Temple's bound for an excited level of H₆⁵⁺ as a piece of the triangular lattice

Nuclei 1–6, each of charge 1, are fixed in the xy plane at (0,2), (1,1), (1,3), (2,0), (2,2) and (2,4), with x in units of 1.25 and y in units of 1.25√3. An electron in ℝ³, at distances r₁, …, r₆ from them, has H = −½Δ − 1/r₁ − … − 1/r₆ in atomic units. We enclose the lowest level E that transforms like y under C₂v, about the centroid, from a trial function's mean ⟨H⟩ and variance σ².

Bounds are rounded outwards (lower ones down, upper ones up), and gaps come from the printed numbers. Each basis's ⟨H⟩ and Eckart's numerator are rounded up, and ρ and Eckart's denominator down.

The point group C₂v makes the sites within {2,3} and {4,6} equivalent. The distances, which the sums use unrounded, are
site | to 1 | to 2 | to 3 | to 4 | to 5 | to 6 | others' charge/distance, summed
1 | 0 | 2.5 | 2.5 | 5 | 2.5 | 5 | 1.60
2 | 2.5 | 0 | 4.33 | 2.5 | 2.5 | 6.61 | 1.58
4 | 5 | 2.5 | 6.61 | 0 | 4.33 | 8.66 | 1.10
5 | 2.5 | 2.5 | 2.5 | 4.33 | 0 | 4.33 | 1.66

All trial functions below have E's symmetry. If ρ is at most the next level of that symmetry, then ⟨(H−E)(H−ρ)⟩ ≥ 0, so E ≥ ⟨H⟩ − σ²/(ρ − ⟨H⟩) once ⟨H⟩ < ρ. Birman–Schwinger with N Sturmian shells on each of the 6 sites and a bounded tail certifies these floors under the first three such levels:
N | lowest | second | third | time
2 | −3.58 | −3.55 | −2.50 | 20 ms
4 | −2.32 | −2.08 | −1.48 | 20 ms
6 | −2.12 | −1.71 | −1.33 | 60 ms
8 | −2.07 | −1.61 | −1.30 | 0.2 s
12 | −2.05 | −1.56 | −1.29 | 3.2 s
13 | −2.043 | −1.552 | −1.287 | 3.3 s
So take ρ = −1.56.

As a first trial function u, add up
3e^(−0.15rᵢ²) + 10e^(−0.8rᵢ²) + 4e^(−5rᵢ²) for i = 2, and its negative for i = 3;
2e^(−0.8rᵢ²) + e^(−5rᵢ²) for i = 4, and its negative for i = 6.
With T = −½Δ and V = T − H, normalized u has ⟨T⟩ = 0.698, ⟨V⟩ = 2.689, ‖Tu‖² = 1.408, 2⟨Tu,Vu⟩ = 5.593 and ⟨V²⟩ = 8.486. So ⟨H⟩ is in [−1.992, −1.991] and σ² = ‖Hu‖² − ⟨H⟩² ≈ 1.408 − 5.593 + 8.486 − 3.965, from unrounded integrals, is at most 0.336, which gives E ≥ −1.992 − 0.336/0.431 ≥ −2.78.

Now give each site Gaussians with exponents 0.015×2.5ʲ, j = 0–32 for s, 0–16 for p, 0–7 for d and 2–5 for f, and keep their combinations of that symmetry; the interval integrals take 16 s. Temple uses the Ritz vector, and Lehmann's bound is Temple's maximized over the basis, which grows in j or in angular momentum, whichever gives the smaller σ². The split is the percentage of σ² within 0.1 of a site, from 0.1 to 1, and beyond 1 (uncertified).
basis | size | ⟨H⟩ | σ² ≤ | split | Temple | Lehmann | its gap/(−E)
s, j≤4 | 10 | −1.979 | 0.417 | 38/52/10 | −2.98 | −2.78 | 39%
s, j≤7 | 16 | −2.015 | 0.239 | 78/14/8 | −2.55 | −2.44 | 21%
s, j≤11 | 24 | −2.016 | 0.0698 | 58/15/27 | −2.17 | −2.16 | 7.1%
s, j≤16 | 34 | −2.0162 | 0.0336 | 13/32/55 | −2.090 | −2.082 | 3.2%
sp, j≤16 | 136 | −2.0362 | 0.00924 | 45/19/36 | −2.056 | −2.053 | 0.82%
spd, j≤16 | 200 | −2.03754 | 0.00410 | 96/1/3 | −2.0462 | −2.0459 | 0.41%
spd, j≤21 | 210 | −2.03754 | 0.000566 | 73/8/19 | −2.0388 | −2.0387 | 0.057%
spd, j≤26 | 220 | −2.037542 | 0.000200 | 24/21/55 | −2.03797 | −2.03791 | 0.018%
spdf, j≤26 | 268 | −2.037565 | 6.18×10⁻⁵ | 67/13/20 | −2.03770 | −2.03769 | 0.0061%
spdf, j≤32 | 280 | −2.0375654 | 2.37×10⁻⁵ | 13/34/53 | −2.037616 | −2.037606 | 0.0020%
In the last row Temple's bound is 2.37×10⁻⁵/0.478 ≈ 5.0×10⁻⁵ under ⟨H⟩, and beats the Sturmian floor −2.043.

Raising the top exponent from 34925 to 3.4×10⁶ divides σ² by 7.2 and lifts Temple's bound by 0.0074, while the unrounded ⟨H⟩ moves by 4×10⁻⁹. A missing cusp costs variance in proportion to (charge × ψ)² at the site. The best ψ has |ψ| < 0.0001 at {1}, |ψ| = 0.44 at {2,3}, |ψ| = 0.099 at {4,6} and |ψ| < 0.0001 at {5}, which, counting every site, predicts shares of <1%, 95%, 5% and <1%; within 0.1 of the sites, the row spd, j≤16 has <1%, 95%, 5% and <1%.

Leaving out some of the 280 functions moves the two unrounded bounds as follows:
left out | ⟨H⟩ rises by | Lehmann falls by
j>11 | 4.0×10⁻⁶ | 0.074
exponents up to 0.0375 | 3.3×10⁻⁸ | 2.1×10⁻⁷
p | 0.00094 | 0.0091
d | 0.00091 | 0.0054
f | 2.3×10⁻⁵ | 0.00022
those on {1} | 0.00018 | 0.0021
those on {2,3} | 0.077 | 0.23
those on {4,6} | 0.0030 | 0.0022
those on {5} | 0.00035 | 0.0034

The second level's floor from N = 4, −2.08, is under E itself and can't serve as ρ. With ρ = −1.71 from N = 6, Temple's last gap would be 7.2×10⁻⁵ in place of 5.0×10⁻⁵. Lehmann's method with two levels under ρ = −1.29 gives E ≥ −2.037591. Its floor for the second level of this symmetry, with the second Ritz value, puts that level in [−1.539585, −1.539543], which is [0.497980, 0.498048] above E. By Eckart's inequality, at most (⟨H⟩ − E)/(ρ − E) ≤ 2.6×10⁻⁵/0.477 ≤ 5.5×10⁻⁵ of the last Ritz vector's squared norm lies outside the true state. Altogether −2.037591 ≤ E ≤ −2.0375654.